Bounds on the pair-binding energy of a seven-site cluster with nine bonds in the attractive Hubbard model

The seven sites have one orbital each, and the nine bonds are 1–2–…–7, 1–5, 2–7 and 4–6. The Hamiltonian is H = −t Σ hᵢⱼ + U Σ nᵢ↑nᵢ↓, where hᵢⱼ = Σσ (c†ᵢσ cⱼσ + h.c.) hops along a bond. Here t = 1 and U = −8, so energies are in units of t.

E(N) is the lowest energy of this finite lattice model with N electrons and any spin. We bound Δ = E(6) + E(4) − 2E(5).

Bounds are rounded outwards (lower ones down, upper ones up). Differences and percentages come from the printed numbers.

The one-electron levels are −2.655, −1.211, −0.618 (twice), 1.618 (twice) and 1.866, so five free electrons leave an open shell, with one in the two orbitals at −0.618.

energy | N = 4 | N = 5 | N = 6 | second difference
free electrons | −7.732 | −8.350 | −8.968 | 0.000
least interaction energy | −16 | −16 | −24 | −8
best determinant found (upper bounds) | −17.554 | −19.196 | −25.795 | −4.957
Lanczos vector (upper bounds) | −18.375 | −20.100 | −26.712 | −4.887

The Lanczos vectors have spins 0, 1/2 and 0. To prove Δ < 0, a lower bound on E(5) must exceed the mean of its neighbours' upper bounds, −22.5435. For each N we minimize ⟨H⟩ over moments for which ⟨A†B⟩ is a positive semidefinite matrix and ⟨A†(Σnᵢ − N)⟩ = 0, averaging over the six permutations of the sites that preserve H, and verify the dual solution in interval arithmetic. For N = 5 every multiplet has a member with total Sᶻ = ½, so that is fixed too. Rung 0 draws A and B from 1, cᵢσ, nᵢ, nᵢ↑nᵢ↓, cᵢ↑cᵢ↓ and the spins Sᵢ, and each later rung adds a family, all together with adjoints, spin-rotated images and i ↔ j.

rung | added | most moments | seconds | E(4) ≥ | E(5) ≥ | E(6) ≥ | Δ ≥ | Δ ≤
0 | – | 81 | 0.1 | −23.733 | −24.351 | −32.969 | −16.502 | 3.615
1 | nᵢ↓cᵢ↑ on the 7 sites | 113 | 0.1 | −18.818 | −21.631 | −27.522 | −6.140 | −1.825
2 | c†ⱼ↓cᵢ↑cᵢ↓ on the 9 bonds | 229 | 0.3 | −18.744 | −21.261 | −27.397 | −5.941 | −2.565
3 | nᵢcⱼ↑ on the 9 bonds | 404 | 0.5 | −18.448 | −20.698 | −26.907 | −5.155 | −3.691
4 | c†c and cc on all 21 pairs (the D, Q and G conditions) | 650 | 2.1 | −18.431 | −20.621 | −26.872 | −5.103 | −3.845
5 | c†ₖ↓cᵢ↑cᵢ↓ on the 12 pairs i, k two bonds apart | 883 | 2.9 | −18.409 | −20.527 | −26.845 | −5.054 | −4.033
6 | nᵢcₖ↑ on the 12 pairs i, k two bonds apart | 1021 | 4.3 | −18.397 | −20.471 | −26.820 | −5.017 | −4.145
7 | Sᶻᵢcⱼ↑ + S⁻ᵢcⱼ↓ on the 9 bonds | 1355 | 9.0 | −18.390 | −20.399 | −26.805 | −4.995 | −4.289

Rung 1 is the first to prove Δ < 0, so no chemical potential makes N = 5 the ground state. Moving one electron between two separate copies that hold 5 each lowers their total energy by 4.289 to 4.995. The last brackets on the three energies are 0.015, 0.299 and 0.093 wide, which makes that on Δ 0.706 wide, or 14% of the trial states' |Δ|.

Rung 7 gives these bounds when it is told less about the sector. With only the mean number fixed, it admits an equal mixture of 4 and 6 electrons, so no list of operators could prove Δ < 0.

rung 7 with | E(4) ≥ | E(5) ≥ | E(6) ≥ | Δ ≥ | Δ ≤
no condition on Sᶻ | −18.390 | −22.627 | −26.805 | −4.995 | 0.167
only ⟨Σnᵢ⟩ = N | −18.391 | −22.637 | −26.811 | −5.002 | 0.187

These are some of the last rung's uncertified moments, with the symmetry-averaged trial states' in brackets.

moment | N = 4 | N = 5 | N = 6
⟨n₁⟩ | 0.292 (0.278) | 0.581 (0.410) | 0.861 (0.881)
⟨n₂⟩ | 1.187 (1.228) | 1.047 (1.392) | 0.981 (0.960)
⟨n₄⟩ | 0.645 (0.646) | 0.737 (0.793) | 0.812 (0.799)
Σ⟨nᵢ↑nᵢ↓⟩ | 1.736 (1.738) | 1.833 (1.802) | 2.696 (2.703)

Around other electron numbers, rung 7 gives:

N | E(N) ≥ | E(N) ≤ | Δ ≥ | trial Δ | Δ ≤
2 | −9.458 | −9.457 | – | – | –
3 | −11.512 | −11.511 | −4.826 | −4.810 | −4.808
4 | −18.390 | −18.375 | 4.839 | 5.139 | 5.169
5 | −20.399 | −20.100 | −4.995 | −4.887 | −4.289
6 | −26.805 | −26.712 | 4.169 | 4.886 | 5.072
7 | −28.856 | −28.438 | −4.836 | −4.654 | −3.818
8 | −34.907 | −34.818 | 4.378 | 5.054 | 5.232
9 | −36.402 | −36.144 | – | – | –